³¹P in Elliott's model with spin–orbit coupling: Casimir bounds

³¹P is modelled as seven protons and eight neutrons in the sd shell, a finite basis of six oscillator orbitals, outside ¹⁶O. In MeV,
H = −0.02 Q·Q − Σl·s,
where Q = Σ √(16π/5) r²Y₂ is Elliott's quadrupole operator within the shell (oscillator length 1), and Σl·s is the spin–orbit coupling. Bound the ground-state energy E.

Bounds are rounded outwards (lower ones down, upper ones up). Gaps come from the printed numbers.

E is at least the sum of the terms' separate minima, which group theory bounds. Q·Q = 4C − 3L(L + 1) ≤ 4C, with the SU(3) Casimir C = λ² + μ² + λμ + 3λ + 3μ. The orbital symmetry is a Young diagram of 15 boxes, with at most four columns (for the four spin–isospin states). Its greatest C comes from giving its rows to orbitals (n_z, n_x, n_y) in an extreme order, with λ = Σ(n_z − n_x) and μ = Σ(n_x − n_y). For [4 4 4 3],
4·(2,0,0) + 4·(1,1,0) + 4·(0,2,0) + 3·(1,0,1) = (15, 12, 3), so (λ, μ) = (3, 9) and C = 153.
Another order gives 4·(2,0,0) + 4·(1,1,0) + 4·(1,0,1) + 3·(0,2,0) = (16, 10, 4), so (λ, μ) = (6, 6) and C = 144.
The best eight of the 14 diagrams are:
diagram | quanta | (λ, μ) | C | −0.08 C
[4 4 4 3] | (15, 12, 3) | (3, 9) | 153 | −12.24
[4 4 4 2 1] | 4·(2,0,0) + 4·(1,1,0) + 4·(0,2,0) + 2·(1,0,1) + (0,1,1) = (14, 13, 3) | (1, 10) | 144 | −11.52
[4 4 3 3 1] | 4·(2,0,0) + 4·(1,1,0) + 3·(1,0,1) + 3·(0,2,0) + (0,1,1) = (15, 11, 4) | (4, 7) | 126 | −10.08
[4 4 3 2 2] | 4·(2,0,0) + 4·(1,1,0) + 3·(0,2,0) + 2·(1,0,1) + 2·(0,1,1) = (14, 12, 4) | (2, 8) | 114 | −9.12
[4 4 4 1 1 1] | 4·(2,0,0) + 4·(1,1,0) + 4·(1,0,1) + (0,2,0) + (0,1,1) + (0,0,2) = (16, 7, 7) | (9, 0) | 108 | −8.64
[4 4 3 2 1 1] | 4·(2,0,0) + 4·(1,1,0) + 3·(1,0,1) + 2·(0,2,0) + (0,1,1) + (0,0,2) = (15, 9, 6) | (6, 3) | 90 | −7.2
[4 3 3 3 2] | 4·(2,0,0) + 3·(1,1,0) + 3·(1,0,1) + 3·(0,2,0) + 2·(0,1,1) = (14, 11, 5) | (3, 6) | 90 | −7.2
[4 4 2 2 2 1] | 4·(2,0,0) + 4·(1,1,0) + 2·(1,0,1) + 2·(0,2,0) + 2·(0,1,1) + (0,0,2) = (14, 10, 6) | (4, 4) | 72 | −5.76

Next, l·s is 1 in d5/2, 0 in s1/2 and −3/2 in d3/2. Filling in that order with protons and with neutrons, Σl·s ≤ [6·1 + 1·0] + [6·1 + 2·0] = 12. Together, E ≥ −12.24 − 1·12 = −24.24 MeV.

The density-matrix conditions DQG (⟨O†O⟩ ≥ 0 for O quadratic in the nucleon operators) and T1, T2 (⟨O†O + OO†⟩ ≥ 0 for cubic O), averaged over isospin with ⟨T²⟩ ≥ 3/4, treat the terms together. The caps Q·Q ≤ 612 and Σl·s ≤ 12 can be added to them. Gaps to the best upper bound are shares of the quadrupole energy's cap, 12.24 MeV, and the relaxations' means are uncertified.
method | bound | gap | ⟨Q·Q⟩ | ⟨Σl·s⟩ | time
separate minima | ≥ −24.24 | 72% | – | – | –
DQG | ≥ −18.31 | 23% | 722.47 | 3.85 | 70 ms
DQG, caps | ≥ −18.10 | 22% | 612.00 | 5.85 | 70 ms
DQG, T1, T2 | ≥ −16.60 | 9.4% | 497.70 | 6.64 | 0.7 s
DQG, T1, T2, caps | ≥ −16.60 | 9.4% | 497.70 | 6.64 | 0.6 s
Hartree–Fock | ≤ −14.17 | – | 211.08 | 9.95 | 0.1 s
diagonalization | ≤ −15.45 | – | 342.16 | 8.61 | 5 s

The DQG optimum exceeds Q·Q's cap by 110.47. Adding one cap alone raises its bound to −18.10 for Q·Q, and the other changes nothing to these digits. With T1 and T2, the caps add nothing to these digits. In the best trial state, the terms fall short of their caps by 0.02·(612 − 342.16) ≈ 5.40 MeV (Q·Q) and 1·(12 − 8.61) ≈ 3.39 MeV (Σl·s). In all, −16.60 ≤ E ≤ −15.45 MeV, with the lower bound from the row for DQG, T1 and T2, whose own certificate isn't printed.